Handy–Bessis bounds for a superconducting island with Josephson energy 3 sin φ − 3 cos 3φ

A superconducting island has H = 4n² + V in units of its charging energy e²/2C, with V = 3 sin φ − 3 cos 3φ. The phase φ has period 2π, and n = −i d/dφ counts Cooper pairs, with no cut-off. V has a local minimum of −5.64 at φ ≈ −2.04; a local minimum of −3.17 at φ ≈ −0.113; a local minimum of −0.448 at φ ≈ 2.16; a local maximum of 0.448 at φ ≈ −0.985; a local maximum of 3.17 at φ ≈ 3.03; a local maximum of 5.64 at φ ≈ 1.10. Bound the lowest level, E₀.

Bounds, including derived ones, are rounded outwards (lower ones down, upper ones up). Widths come from the printed numbers.

The lowest state has no node, so cₜ = ∫ψ cos tφ dφ and sₜ = ∫ψ sin tφ dφ are the moments of a positive measure. For a test function h, (H − E)h = R with
  R = −4h″ + (3 sin φ − 3 cos 3φ − E)h.
At E = E₀, ∫Rψ dφ = 0. Taking h = cos tφ and sin tφ gives
  −1.5cₜ₊₃ + [4t² − E]cₜ − 1.5cₜ₋₃ + 1.5sₜ₊₁ − 1.5sₜ₋₁ = 0
  −1.5cₜ₊₁ + 1.5cₜ₋₁ − 1.5sₜ₊₃ + [4t² − E]sₜ − 1.5sₜ₋₃ = 0
With c₀ = 1, in terms of E, c₁, s₁, c₂, s₂ and s₃,
  c₃ = (−E + 3s₁)/3
  s₄ = (3 + 8s₁ − 2Es₁ − 3c₂ + 3s₂)/3
  c₄ = (8c₁ − 2Ec₁ − 3c₂ + 3s₂)/3
  s₅ = (E + 3c₁ + 32s₂ − 2Es₂)/3
  c₅ = (−3c₁ − 3s₁ + 32c₂ − 2Ec₂ + 3s₃)/3

Their Toeplitz matrix must be positive. Where that fails, some h has R > 0, which the integral above forbids at E₀. At E = −2,
  h = 10 − cos φ − 3 sin φ − 0.5 cos 2φ + cos 3φ
  h″ = cos φ + 3 sin φ + 2 cos 2φ − 9 cos 3φ
  R = 14 − 5.25 cos φ + 12.75 sin φ − 3 cos 2φ − 7.5 sin 2φ + 8 cos 3φ − 0.75 sin 3φ + 1.5 cos 4φ + 6 sin 4φ + 0.75 cos 5φ − 1.5 cos 6φ
R is positive, with minimum 0.30 at φ ≈ −2.01. As h > 0 too, the local energy E + R/h exceeds E, and E₀ > −2 (Barta).
The table has the best bounds found as more moments are used, each with an exactly checked h. Diagonalization guides the search for E. The interval's width is relative to the first excitation energy, E₁ − E₀ ≈ 4.58.

moments up to | matrix size | E₀ | width | seconds
harmonic 4 | 5 | [−4.1, 2.1] | 1.4 | 0.02
harmonic 6 | 7 | [−1.8, 0.1] | 0.41 | 0.03
harmonic 8 | 9 | [−1.19, −0.96] | 0.050 | 0.04
harmonic 10 | 11 | [−1.0784, −1.0736] | 0.0010 | 0.06
harmonic 12 | 13 | [−1.07616, −1.07583] | 7.2×10⁻⁵ | 0.09
harmonic 14 | 15 | [−1.0759961, −1.0759860] | 2.2×10⁻⁶ | 0.1
harmonic 16 | 17 | [−1.07599111, −1.07599102] | 2.0×10⁻⁸ | 0.2

Perturbation theory about the free island multiplies its lowest state by 1 + h₁ + h₂ + …, with
  h₁ = (−9 sin φ + cos 3φ)/12
  h₂ = (−162 cos 2φ + 180 sin 2φ − 45 sin 4φ + 2 cos 6φ)/2304
Its energy term vanishes at orders 3 and 5. Its partial sums, of the terms as rounded, compare with the best bounds on E₀ as follows.

order | energy term | sum | (sum − nearer bound)/(E₁ − E₀)
0 and 1 | 0 | 0 | 0.23
2 | −1.25 | −1.2500 | −0.038
4 | 4705/18432 ≈ 0.2553 | −0.9947 | 0.018
6 | ≈ −0.1308 | −1.1255 | −0.011

Let E* be the lowest level for V = 3 sin φ − 1.5 cos 3φ. With test functions h,
  R = −4h″ + (3 sin φ − 1.5 cos 3φ − E)h
  −0.75cₜ₊₃ + [4t² − E]cₜ − 0.75cₜ₋₃ + 1.5sₜ₊₁ − 1.5sₜ₋₁ = 0
  −1.5cₜ₊₁ + 1.5cₜ₋₁ − 0.75sₜ₊₃ + [4t² − E]sₜ − 0.75sₜ₋₃ = 0
  c₃ = (−2E + 6s₁)/3
  s₄ = (6 + 16s₁ − 4Es₁ − 6c₂ + 3s₂)/3
  c₄ = (16c₁ − 4Ec₁ − 3c₂ + 6s₂)/3
At E = −1.5,
  h = 18.8 − cos φ − 8 sin φ − cos 2φ + cos 3φ
  h″ = cos φ + 8 sin φ + 4 cos 2φ − 9 cos 3φ
  R = 15.45 − 4.75 cos φ + 13.9 sin φ − 4.75 cos 2φ − 9 sin 2φ + 9.3 cos 3φ − 1.5 sin 3φ + 0.75 cos 4φ + 7.5 sin 4φ + 0.75 cos 5φ − 0.75 cos 6φ
R is positive, with minimum 0.71 at φ ≈ −1.96. Also h > 0, so E* > −1.5.
At E = −0.3,
  h = −31 + 20 sin φ + 2 cos 2φ − sin 2φ − cos 3φ
  h″ = −20 sin φ − 8 cos 2φ + 4 sin 2φ + 9 cos 3φ
  R = 21.45 − 3 cos φ − 10.75 sin φ + 2.6 cos 2φ + 0.2 sin 2φ + 11.7 cos 3φ + 3 sin 3φ − 16.5 sin 4φ − 1.5 cos 5φ + 0.75 sin 5φ + 0.75 cos 6φ
R is positive, with minimum 1.2 at φ ≈ −1.13. Here h < 0, so the local energy E + R/h is below E, and E* < −0.3.
Moments up to harmonic 16 put E* in [−0.97169575, −0.97169574], and E* − E₀ in [0.10429527, 0.10429537].